Two-electron density-matrix bounds for singlet BiCl at 4.9 Å, (8e, 6o)

The bond is stretched from 2.46 to 4.9 Å. H is the Coulomb Hamiltonian of 8 electrons in the 6 natural orbitals of a ¹A₂ CASSCF/def2-SVP (core potential on Bi) solution, with 16 inner orbitals (9 a₁, 1 a₂, 3 b₁, 3 b₂) kept full. This finite model is defined by its integrals in double precision, and its lower bounds say nothing about the continuum.

Orbitals (C2v labels; main atomic weights):
1 (b₁), 2 (b₂): Cl 3pπ
3 (a₁): σ; Cl 3p 53%, Bi 6p 47%
4 (b₁), 5 (b₂): Bi 6pπ
6 (a₁): σ*; Bi 6p 53%, Cl 3p 47%

The determinant Φ with occupations |222200⟩ lies at −672.6913 hartree. E is H's lowest singlet eigenvalue, in millihartree (mEh) from there, and −E will be called the correlation energy. How closely does each positivity condition bound E, and what does it forbid?

Energy bounds are rounded outwards (lower ones down, upper ones up). The gaps and percentages that follow come from the printed numbers.

⟨H⟩ is linear in the one- and two-electron density matrices (the moments), so its minimum under conditions that every state obeys is a lower bound, here certified in interval arithmetic. The minimizing moments are called the optimum. With annihilators a, occupations n = a†a and their total N, ⟨B†B⟩ ≥ 0 for any linear combination B of monomials aa (D), a†a† (Q) or a†a (G). For aaa (T1) or a†aa (T2), the three-electron terms cancel in ⟨B†B + BB†⟩ ≥ 0. The moments are spin-invariant, and obey the sum rules ⟨X(N − 8)⟩ = ⟨XS_z⟩ = 0 for X = 1 or a†a. So the 8 electrons form 10 singlet and 18 triplet pairs, and the 4 holes 3 and 3. The 120 distinct moments fill blocks of these sizes.
operators | A₁ | A₂ | B₁ | B₂
D, Q, spin 0 | 9 | 4 | 4 | 4
D, Q, spin 1 | 3 | 4 | 4 | 4
G, spin 0 | 12 | 8 | 8 | 8
G, spin 1 | 12 | 8 | 8 | 8
T1, spin 1/2 | 18 | 16 | 18 | 18
T1, spin 3/2 | 4 | 8 | 4 | 4
T2, spin 1/2 | 56 | 48 | 56 | 56
T2, spin 3/2 | 22 | 24 | 22 | 22

Full CI (24 ¹A₂ functions) gives a state Ψ with the leading weights |222110⟩ 0.566, |220112⟩ 0.430, |121211⟩ 0.00078, |211121⟩ 0.00078, |212102⟩ 0.00066, |122012⟩ 0.00066 and occupations 1.998, 1.998, 1.137, 1.001, 1.001, 0.865. By symmetry Φ has no weight in it, so the correlation energy here includes a change of configuration. Another singlet has practically the same energy, so an optimum may resemble a mixture of states more than Ψ. Ψ proves E ≤ −154.7854 and is numerically exact, so a lower bound's gap to that is its own slack.

In the ladder, Pauli caps each spin orbital at one electron. An eigenvalue is the least value of a condition's mean square over B with coefficients of norm 1, and the last column has those below −10⁻⁵ of the next two conditions, at each optimum.
conditions | E ≥ | gap | gap over −E | seconds | eigenvalues
D | −3072 | 2917.2146 | 1885% | 0.01 | Q −2.9, G −8.6
D+Pauli | −3071 | 2916.2146 | 1884% | 0.01 | Q −1.0, G −5.1
DQ | −319.2 | 164.4146 | 106% | 0.02 | G −0.85, T1 −0.50
DG | −230.7 | 75.9146 | 49% | 0.03 | Q −0.15, T1 −0.21
DQG | −155.066 | 0.2806 | 0.18% | 0.04 | T1 −0.091, T2 −0.13
DQG+T1 | −154.7906 | 0.0052 | 0.0034% | 0.06 | T2 −0.00053
DQG+T2 | −154.7863 | 0.0009 | 0.00058% | 0.2 | –
DQG+T1+T2 | −154.7862 | 0.0008 | 0.00052% | 0.3 | –

D alone lets orbital 5 [Bi 6pπ] hold 2.58 electrons, and Pauli closes 0.03% of the D gap.

The D+Pauli optimum violates Q, for example on orbital 5 [Bi 6pπ]. For B = a†₅↑a†₅↓, B†B = (1−n₅↑)(1−n₅↓) = 1 − n₅↑ − n₅↓ + n₅↑n₅↓ has the mean 0.001 in Ψ, but −0.975 in that optimum. In all, Q closes 94% of the D+Pauli gap. Imposing this inequality alone gives E ≥ −3063, or 0.3% of the gain from Q.

The DQ optimum violates G, for example on orbitals 2 [Cl 3pπ] and 4 [Bi 6pπ]. For B = a†₂↑a₄↓, B†B = (1−n₂↑)n₄↓ = n₄↓ − n₂↑n₄↓ has the rounded mean 0.000 in Ψ, but −0.248 in that optimum. In all, G closes 99.8% of the DQ gap. Imposing this inequality alone gains next to nothing. All of G on these 2 orbitals gives E ≥ −319.0, or 0.1% of the gain from G.

The DG optimum violates Q, for example on orbital 1 [Cl 3pπ]. For B = a†₁↑a†₁↓, B†B = (1−n₁↑)(1−n₁↓) = 1 − n₁↑ − n₁↓ + n₁↑n₁↓ has the rounded mean 0.000 in Ψ, but −0.107 in that optimum. In all, Q closes 99.6% of the DG gap. Imposing this inequality alone gives E ≥ −218.6, or 16% of the gain from Q.

The DQG optimum violates T1, for example on orbitals 3 [σ] and 6 [σ*]. For B = a₆↑a₃↓a₃↑ (braces are anticommutators), {B†, B} = n₃↑n₃↓n₆↑ + (1−n₃↑)(1−n₃↓)(1−n₆↑) = 1 − n₃↑ − n₃↓ − n₆↑ + n₃↑n₃↓ + n₃↑n₆↑ + n₃↓n₆↑ has the mean 0.001 in Ψ, but −0.062 in that optimum. In all, T1 closes 98% of the DQG gap. Imposing this inequality alone gives E ≥ −155.010, or 20% of the gain from T1. All of T1 on these 2 orbitals gives E ≥ −155.006, or 22% of that gain.

The DQG optimum violates T2, for example on orbitals 3 [σ] and 4, 5 [Bi 6pπ]. For B = a†₃↓a₅↑a₄↑, {B†, B} = (1−n₃↓)n₄↑n₅↑ + n₃↓(1−n₄↑)(1−n₅↑) = n₃↓ − n₃↓n₄↑ − n₃↓n₅↑ + n₄↑n₅↑ has the mean 0.001 in Ψ, but −0.025 in that optimum. In all, T2 closes 99.7% of the DQG gap. Imposing this inequality alone gives E ≥ −155.049, or 6.1% of the gain from T2. All of T2 on these 3 orbitals gives E ≥ −155.049, or 6.1% of that gain.

T2 closes 85% of the DQG+T1 gap. Its eigenvalue −0.00053 at that optimum belongs to B = 0.44 a†₂↑a₆↑a₃↑ − 0.29 a†₅↓a₄↓a₄↑ + 0.26 a†₂↓a₆↑a₃↓ − 0.24 n₅↓a₅↑ − 0.24 n₂↓a₅↑ + …

The optima's moments, here and above, are uncertified. In this selection, n with no arrow counts both spins, and S is an orbital's spin.
rounded mean of | Ψ | DQG+T1+T2 | DQG+T1 | DQG | DQ
n₁, n₂ | 1.998 | 1.997 | 1.996 | 1.887 | 1.500
n₃ | 1.137 | 1.137 | 1.140 | 1.217 | 1.523
n₄, n₅ | 1.001 | 1.001 | 1.000 | 1.007 | 1.002
n₆ | 0.865 | 0.866 | 0.868 | 0.996 | 1.473
a†₆↑a†₆↓a₃↓a₃↑ | −0.492 | −0.491 | −0.489 | −0.266 | 0.000
S₄·S₅ | −0.747 | −0.373 | −0.372 | −0.206 | 0.000

So −154.7862 ≤ E ≤ −154.7854.